Bounds on the charge dispersion of a superconducting island with Josephson energy −8 cos φ − 0.8 cos 2φ − 0.8 cos 6φ

A superconducting island has H = 4(n − g)² + V in units of its charging energy e²/2C, with V = −8 cos φ − 0.8 cos 2φ − 0.8 cos 6φ. The phase φ has period 2π, and n = −i d/dφ counts Cooper pairs, with no cut-off. The offset charge is g. V has a local minimum of −9.60 at φ = 0; a local minimum of 6.40 at φ = π; local maxima of 7.43 at φ ≈ ±2.70. Bound the charge dispersion, Δ, which is the ground energy at g = ½ minus that at g = 0.

Bounds, including derived ones, are rounded outwards (lower ones down, upper ones up). The relative width of Δ's interval comes from the printed numbers.

Gauging g away makes ψ periodic at g = 0 and antiperiodic at g = ½. Let E₀ be the lowest periodic level, and E₊ and E₋ the lowest even and odd antiperiodic ones, so that Δ = min(E₊, E₋) − E₀. In z = cos φ, V = −25.6z⁶ + 38.4z⁴ − 16z² − 8z + 1.6. Each of these states has the sign of a known function G, so μₜ = ∫zᵗ Gψ dφ are moments of a positive measure (Handy and Bessis). Write (H − E)Gh = GR, with primes for d/dz. Then ∫GRψ = 0 for h = zᵗ is their recursion, and their Hankel minors are nonnegative.
For E₀, with G = 1 and μ₀ = 1:
  R = (4z² − 4)h″ + 4zh′ + (−25.6z⁶ + 38.4z⁴ − 16z² − 8z + 1.6 − E)h
  −25.6μₜ₊₆ + 38.4μₜ₊₄ − 16μₜ₊₂ − 8μₜ₊₁ + [0.8(5t² + 2) − E]μₜ − 4t(t − 1)μₜ₋₂ = 0
  μ₆ = (8 − 5E − 40μ₁ − 80μ₂ + 192μ₄)/128
  μ₇ = (28μ₁ − 5Eμ₁ − 40μ₂ − 80μ₃ + 192μ₅)/128
  μ₈ = (−56 − 15E − 120μ₁ − 64μ₂ − 10Eμ₂ − 80μ₃ + 416μ₄)/256
  μ₄μ₆ − μ₅² = (8μ₄ − 5Eμ₄ − 40μ₁μ₄ − 80μ₂μ₄ + 192μ₄² − 128μ₅²)/128 ≥ 0
For E₊, with G = cos(φ/2) and μ₀ = 1:
  R = (4z² − 4)h″ + (8z − 4)h′ + (−25.6z⁶ + 38.4z⁴ − 16z² − 8z + 2.6 − E)h
  −25.6μₜ₊₆ + 38.4μₜ₊₄ − 16μₜ₊₂ − 8μₜ₊₁ + [0.2(20t² + 20t + 13) − E]μₜ − 4tμₜ₋₁ − 4t(t − 1)μₜ₋₂ = 0
  μ₆ = (13 − 5E − 40μ₁ − 80μ₂ + 192μ₄)/128
  μ₇ = (−20 + 53μ₁ − 5Eμ₁ − 40μ₂ − 80μ₃ + 192μ₅)/128
  μ₈ = (−41 − 15E − 200μ₁ + 26μ₂ − 10Eμ₂ − 80μ₃ + 416μ₄)/256
  μ₄μ₆ − μ₅² = (13μ₄ − 5Eμ₄ − 40μ₁μ₄ − 80μ₂μ₄ + 192μ₄² − 128μ₅²)/128 ≥ 0
For E₋, with G = sin(φ/2) and μ₀ = 1:
  R = (4z² − 4)h″ + (8z + 4)h′ + (−25.6z⁶ + 38.4z⁴ − 16z² − 8z + 2.6 − E)h
  −25.6μₜ₊₆ + 38.4μₜ₊₄ − 16μₜ₊₂ − 8μₜ₊₁ + [0.2(20t² + 20t + 13) − E]μₜ + 4tμₜ₋₁ − 4t(t − 1)μₜ₋₂ = 0
  μ₆ = (13 − 5E − 40μ₁ − 80μ₂ + 192μ₄)/128
  μ₇ = (20 + 53μ₁ − 5Eμ₁ − 40μ₂ − 80μ₃ + 192μ₅)/128
  μ₈ = (−41 − 15E − 40μ₁ + 26μ₂ − 10Eμ₂ − 80μ₃ + 416μ₄)/256
  μ₄μ₆ − μ₅² = (13μ₄ − 5Eμ₄ − 40μ₁μ₄ − 80μ₂μ₄ + 192μ₄² − 128μ₅²)/128 ≥ 0

An h with R > 0 contradicts this, and so excludes E. For G = 1 and E = −3,
  h = −z² − 3z − 1
  h′ = −2z − 3
  h″ = −2
  R = 25.6z⁸ + 76.8z⁷ − 12.8z⁶ − 115.2z⁵ − 22.4z⁴ + 56z³ + 19.4z² − 17.8z + 3.4
R is positive for −1 < z < 1, with minimum 0.36 at z ≈ 0.809. Here h changes sign at z ≈ −0.382. Kept only where h < 0, so that hR < 0, the test function is a trial state of energy below E, so E₀ < −3.
For G = cos(φ/2) and E = −4.544,
  h = z⁸ + 2z⁷ + 2z⁶ − 2.1z⁵ − 4.2z⁴ + 1.7z³ + 8.44z² + 17.32z + 19.2
  h′ = 8z⁷ + 14z⁶ + 12z⁵ − 10.5z⁴ − 16.8z³ + 5.1z² + 16.88z + 17.32
  h″ = 56z⁶ + 84z⁵ + 60z⁴ − 42z³ − 50.4z² + 10.2z + 16.88
  R = −25.6z¹⁴ − 51.2z¹³ − 12.8z¹² + 130.56z¹¹ + 168.32z¹⁰ − 164.16z⁹ − 130.2z⁸ + 69.776z⁷ − 13.136z⁶ + 20.4856z⁵ + 24.6352z⁴ − 15.6952z³ − 1.70464z² + 0.37408z + 0.3648
R is positive for −1 < z < 1, with minimum 0.013 at z ≈ 0.864. As h > 0 too, the local energy E + R/h exceeds E, and E₊ > −4.544 (Barta).
The table has the best bounds found as more moments are used, each with an exactly checked h. Diagonalization guides the search for E.

moments up to | E₀ | E₊ | E₋ | Δ | seconds
z⁶ | [−9.7, 7.5] | [−8.7, 8.5] | [−8.7, 8.5] | ≤ 18.2 | 0.08
z⁸ | [−5.8, −3.5] | [−5.5, −3.6] | [0.5, 3.9] | ≤ 2.2 | 0.07
z¹⁰ | [−5.4, −3.7] | [−5.3, −3.7] | [1.8, 3.3] | ≤ 1.7 | 0.08
z¹² | [−4.80, −4.28] | [−4.65, −4.39] | [2.24, 2.87] | ≤ 0.41 | 0.09
z¹⁶ | [−4.5581, −4.5532] | [−4.5398, −4.5359] | [2.6033, 2.6069] | [0.0134, 0.0222] | 0.2
z²⁰ | [−4.555695, −4.555672] | [−4.5379073, −4.5378986] | [2.605088, 2.605109] | [0.0177647, 0.0177964] | 0.3
z²⁴ | [−4.55568364, −4.55568308] | [−4.53790322, −4.53790300] | [2.60509871, 2.60509929] | [0.01777986, 0.01778064] | 0.4

The last interval for Δ has a width of 4.4×10⁻⁵ times its midpoint. At g = ½ the ground state is even about φ = 0 in this gauge, and the first excitation energy lies in [7.14300171, 7.14300251].

The same method gives Δ as the capacitance is scaled, with V and the unit of energy kept.

factor | Δ
0.5 | [0.2286080, 0.2286140]
1 | [0.01777986, 0.01778064]
2 | [0.000471832, 0.000471846]
3 | [0.000029109, 0.000029145]